Is there a bond in the 6hφ state of an electron and the charges 1.5 and 1?

An electron in ℝ³ has H = −½Δ − 1.5/r_A − 1/r_B in atomic units, with A and B fixed R apart. In ξ = (r_A+r_B)/R and η = (r_B−r_A)/R, the level that becomes 6h in the united atom, 6hφ, has axial angular momentum m = 3, no node in ξ and 2 nodes in η. With its energy E(R), does W = E + 1.5/R have a well, or dip under its limit at infinite R?

Bounds are rounded outwards (lower ones down, upper ones up), with the well's depth rounded down and distances after "good to" up. The percentage comes from the printed numbers.

4fφ, 5gφ and 6hφ never cross, so at large R they end at −9/128 (n = 4 on A), −9/200 (n = 5 on A) and −1/32 (n = 4 on B) (in a tie B's state is lower, as it feels the larger neighbour), 6hφ with parabolic numbers n₁ = 0, n₂ = 0. There W ≈ −1/32 + 180/R³ (uncertified), which repels at long range through the n = 4 state's quadrupole.

With E = −2p²/R², 2r_Ar_B(H−E) is the sum of X = −∂(ξ²−1)∂ + 9/(ξ²−1) + p²(ξ²−1) − 2.5Rξ on ξ > 1 and Y = −∂(1−η²)∂ + 9/(1−η²) + p²(1−η²) − 0.5Rη on |η| < 1. X's lowest eigenvalue α and Y's third β grow with p and cancel at the level, so 6hφ lies above a trial energy exactly when α + β > 0 there. On Laguerre and Legendre series, X and Y are diagonal plus a sum of squares. Dropping the squares beyond a cut gives exact floors under α and β, and zeroing the coefficients beyond it gives ceilings.
An uncertified scan of the curve suggests three distances, and their energies the trial value W = −0.031015, where p² = 0.75R + 0.0155075R²:
R = 45, p² ≈ 65.153: α ≥ −74.23 and β ≥ 74.35, so α + β ≥ 0.12.
R = 50, p² ≈ 76.269: α ≤ −82.234 and β ≤ 82.231, so α + β ≤ −0.003.
R = 55, p² ≈ 88.160: α ≥ −90.169 and β ≥ 90.178, so α + β ≥ 0.009.
So W is under −0.031015 at 50 but above it at 45 and 55, and has a minimum between. Shorter cuts at N Laguerre and L Legendre terms show how many that takes:
N | L | W(45) ≥ | W(50) ≤ | W(55) ≥ | well? | time
2 | 4 | −0.0921803 | −0.0276053 | −0.1054795 | undecided | 4 ms
2 | 6 | −0.0406794 | −0.0306602 | −0.0580949 | undecided | 4 ms
2 | 8 | −0.0321068 | −0.0309037 | −0.0320731 | undecided | 5 ms
3 | 10 | −0.0309450 | −0.0310146 | −0.0310347 | undecided | 5 ms
4 | 12 | −0.0309235 | −0.0310171 | −0.0310094 | yes | 5 ms

Closer triples narrow it. W(51) is at least 9.4×10⁻⁷ under W(50) and 1.1×10⁻⁶ under W(52). W(50.8) is at least 7.5×10⁻⁸ under W(50.6) and 1.8×10⁻⁸ under W(51). So a minimum lies within 0.2 of 50.8, where W ≤ −0.0310181.

Here are more enclosures along 6hφ. The kinetic energy T, and W's slope, which the virial theorem gives as −(W+T)/R from unrounded values, are uncertified.
R | E | W + 1/32 | T | slope
31 | [−0.07482, −0.07481] | [0.00481, 0.00483] | 0.0510 | −0.00079
41 | [−0.067157, −0.067156] | [0.000678, 0.000680] | 0.0364 | −0.00014
51 | [−0.060430, −0.060429] | [0.000231, 0.000233] | 0.0310 | 3.1×10⁻⁷
58.8 | [−0.056514, −0.056513] | [0.000246, 0.000248] | 0.0310 | 2×10⁻⁸
64 | [−0.054450, −0.054449] | [0.000237, 0.000239] | 0.0312 | −3.1×10⁻⁶
81 | [−0.049603, −0.049602] | [0.000165, 0.000167] | 0.0314 | −4.0×10⁻⁶
130 | [−0.042733, −0.042732] | [0.000055, 0.000057] | 0.0313 | −1.1×10⁻⁶

To cover the gaps between these points, note that the product RE falls as R grows, with slope −T. So a floor under E at R keeps W ≥ −0.03103 inwards as far as (RE + 1.5)/(−0.03103):
E(58.8) ≥ −0.056514 gives RW ≥ −1.8230232, good to 58.751.
E(58.751) ≥ −0.056536 gives RW ≥ −1.821546536, good to 58.703.
E(58.703) ≥ −0.056556 gives RW ≥ −1.820006868, good to 58.654.
E(58.654) ≥ −0.056578 gives RW ≥ −1.818526012, good to 58.606.
E(58.606) ≥ −0.056599 gives RW ≥ −1.817040994, good to 58.558.
E(58.558) ≥ −0.05662 gives RW ≥ −1.81555396, good to 58.51.
E(58.51) ≥ −0.056641 gives RW ≥ −1.81406491, good to 58.462.
E(58.462) ≥ −0.056662 gives RW ≥ −1.812573844, good to 58.414.
E(58.414) ≥ −0.056683 gives RW ≥ −1.811080762, good to 58.366.
E(58.366) ≥ −0.056704 gives RW ≥ −1.809585664, good to 58.318.
In all, 450 steps reach 0, the shortest 0.017 long at R = 51.0. W ≥ −0.031021 takes 1047 steps (6.6 s).

So the least W for R ≤ 58.8 is in [−0.031021, −0.0310181], a gap of 20% of the depth 1.45×10⁻⁵ that comes next. Leaving the well outwards costs at least 1.45×10⁻⁵ hartree, as W(58.8) ≥ −0.0310036. Its bottom is at least 0.00022 above −1/32, so this well is only metastable.